The scattering length of the finite-range potential (1 − √r)/r^(3/2) in the s wave, bounded by its Born series

In the continuum in three dimensions, H = −∇² + g v(r) (ħ = 1, mass ½), with v(r) = (1 − √r)/r^(3/2) for r < 1 and v = 0 beyond. At zero energy and ℓ = 0 the radial function R approaches 1 − a/r. How tightly do N Born terms confine a at g = −1.6 and g = 6, and what changes with ℓ = 1?

Bounds are rounded outwards (lower ones down, upper ones up), as is the limit on the eigenvalues x, but coefficients in formulas go to the nearest. Percentages, except shares of μ, come from the printed numbers.

Expand R = Σ(−g)ⁿfₙ from the free solution f₀ = 1. Later orders are bounded and solve −fₙ₊₁″ − 2fₙ₊₁′/r = v fₙ with fₙ₊₁′(1) = −fₙ₊₁(1). Then a = m₀g − m₁g² + m₂g³ − …, with mₙ = fₙ₊₁(1).

v f₀ = 1/r^(3/2) − 1/r
f₁ = 1 − 4√r/3 + r/2
m₀ = 1/6 ≈ 0.1666667
v f₁ = 1/r^(3/2) − 7/(3r) + 11/(6√r) − 1/2
f₂ = 23/36 − 4√r/3 + 7r/6 − 22r^(3/2)/45 + r²/12
m₁ = 1/15 ≈ 0.06666667
v f₂ = 23/(36r^(3/2)) − 71/(36r) + 5/(2√r) − 149/90 + 103√r/180 − r/12
f₃ = 311/900 − 23√r/27 + 71r/72 − 2r^(3/2)/3 + 149r²/540 − 103r^(5/2)/1575 + r³/144
m₂ = 463/15120 ≈ 0.03062169
v f₃ = 311/(900r^(3/2)) − 3233/(2700r) + 397/(216√r) − 119/72 + 509√r/540 − 6451r/18900 + 1823r^(3/2)/25200 − r²/144
f₄ = 370057/2116800 − 311√r/675 + 3233r/5400 − 397r^(3/2)/810 + 119r²/432 − 509r^(5/2)/4725 + 6451r³/226800 − 1823r^(7/2)/396900 + r⁴/2880
m₃ = 331/22680 ≈ 0.01459436
m₄ = 1579861/224532000, m₅ ≈ 0.003405353, m₆ ≈ 0.001650274

These are moments of a positive measure μ on the eigenvalues x of the Birman–Schwinger kernel K = √v (−∇²)⁻¹ √v, and a = ∫ g dμ/(1 + gx). Here Tr K = 1 and Tr K² = 5/18 ≈ 0.27778, which exceeds each x², so 0 < x < 1/1.89. For g > −1.89, Jensen's inequality for dμ shows that (g/6)/(1 + 2g/5) is below a for repulsion and above it for attraction. For x dμ it gives a ≤ g/6 − (g²/15)/(1 + 463g/1008). For (1 − 1.89x)dμ, whose mean is (m₁ − 1.89m₂)/(m₀ − 1.89m₁) = 211/976, it gives a ≥ (59536g/865815)/(1 + 211g/976) + (56511g/577210)/(1 + 100g/189). With m₀m₂ − m₁² = 299/453600, m₀m₃ − m₁m₂ = 19/48600 and m₁m₃ − m₂² = 8063/228614400, the two-point Gauss rule sharpens the first formula to (g/6 + 433g²/13455)/(1 + 532g/897 + 8063g²/150696). Decimals are shown rounded, while these formulas, the Born sums and the bounds use unrounded ones. The tables use such rules for N moments, fixing nodes at the ends of the range as needed (Radau, Lobatto), and gaps are relative to a as found by direct integration.

At g = −1.6 the sector has no bound state, since 1.6 < 1.89:
N | Born sum | lower | upper | gap
1 | −0.2667 | −1.738 | −0.266 | 149%
2 | −0.4373 | −1.379 | −0.740 | 65%
3 | −0.5628 | −1.190 | −0.910 | 28%
4 | −0.6584 | −1.102 | −0.9800 | 12%
5 | −0.7322 | −1.012 | −0.98616 | 2.6%
6 | −0.7893 | −0.9905 | −0.986931 | 0.36%
7 | −0.8336 | −0.98715 | −0.9869656 | 0.019%
Direct integration (uncertified) gives −0.9869680, so the four-term sum misses by 33% and the Gauss rule by 0.71%.

At g = 6 the series diverges, its radius being below m₀/m₁ ≈ 2.500:
N | Born sum | lower | upper | gap
1 | 1.000 | 0.239 | 1.000 | 227%
2 | −1.400 | 0.294 | 0.426 | 39%
3 | 5.214 | 0.320 | 0.362 | 13%
4 | −13.70 | 0.3328 | 0.347 | 4.2%
5 | 41.01 | 0.3337 | 0.33598 | 0.68%
6 | −117.9 | 0.335179 | 0.33572 | 0.16%
7 | 344.1 | 0.335199 | 0.335255 | 0.017%
Direct integration (uncertified) gives 0.335243, so the upper bound has 83% of the slack at N = 4.

With ℓ = 1, R approaches r − a/r², R/r = Σ(−g)ⁿfₙ, f₀ = 1 and −fₙ₊₁″ − 4fₙ₊₁′/r = v fₙ with fₙ₊₁′(1) = −3fₙ₊₁(1):
v f₀ = 1/r^(3/2) − 1/r
f₁ = 1/3 − 4√r/7 + r/4
m₀ = 1/84 ≈ 0.01190476
v f₁ = 1/(3r^(3/2)) − 19/(21r) + 23/(28√r) − 1/4
f₂ = 31/504 − 4√r/21 + 19r/84 − 23r^(3/2)/189 + r²/40
m₁ = 1/1890 ≈ 0.0005291005
v f₂ = 31/(504r^(3/2)) − 127/(504r) + 5/(12√r) − 263/756 + 1109√r/7560 − r/40
f₃ = 953/113400 − 31√r/882 + 127r/2016 − 5r^(3/2)/81 + 263r²/7560 − 1109r^(5/2)/103950 + r³/720
m₂ = 229/6985440 ≈ 0.00003278247
v f₃ = 953/(113400r^(3/2)) − 34571/(793800r) + 1385/(14112√r) − 2263/18144 + 2189√r/22680 − 18901r/415800 + 10027r^(3/2)/831600 − r²/720
f₄ = 14347/14968800 − 953√r/198450 + 34571r/3175200 − 1385r^(3/2)/95256 + 2263r²/181440 − 199r^(5/2)/28350 + 18901r³/7484400 − 10027r^(7/2)/18918900 + r⁴/20160
m₃ = 317/136216080 ≈ 2.327185×10⁻⁶
Now Tr K = 1/3 ≈ 0.33333 and Tr K² = 1/84 ≈ 0.011905, so 0 < x < 1/9.1. For g > −9.1, 0.0100739g/(1 + 2303g/70752) + 0.00183084g/(1 + 10g/91) ≤ a ≤ g/84 − (g²/1890)/(1 + 229g/3696). At g = −1.6 that is −0.0205582 ≤ a ≤ −0.0205511, around the integrated −0.020553761, a gap of 0.035% instead of 28%. The Gauss rule (g/84 + 0.000588788g²)/(1 + 3556g/37869 + 0.00141972g²) gives a ≤ −0.020553693. Numerically, the largest x is 1/12.18 instead of 1/2.062, and its share of μ 29% instead of 76%.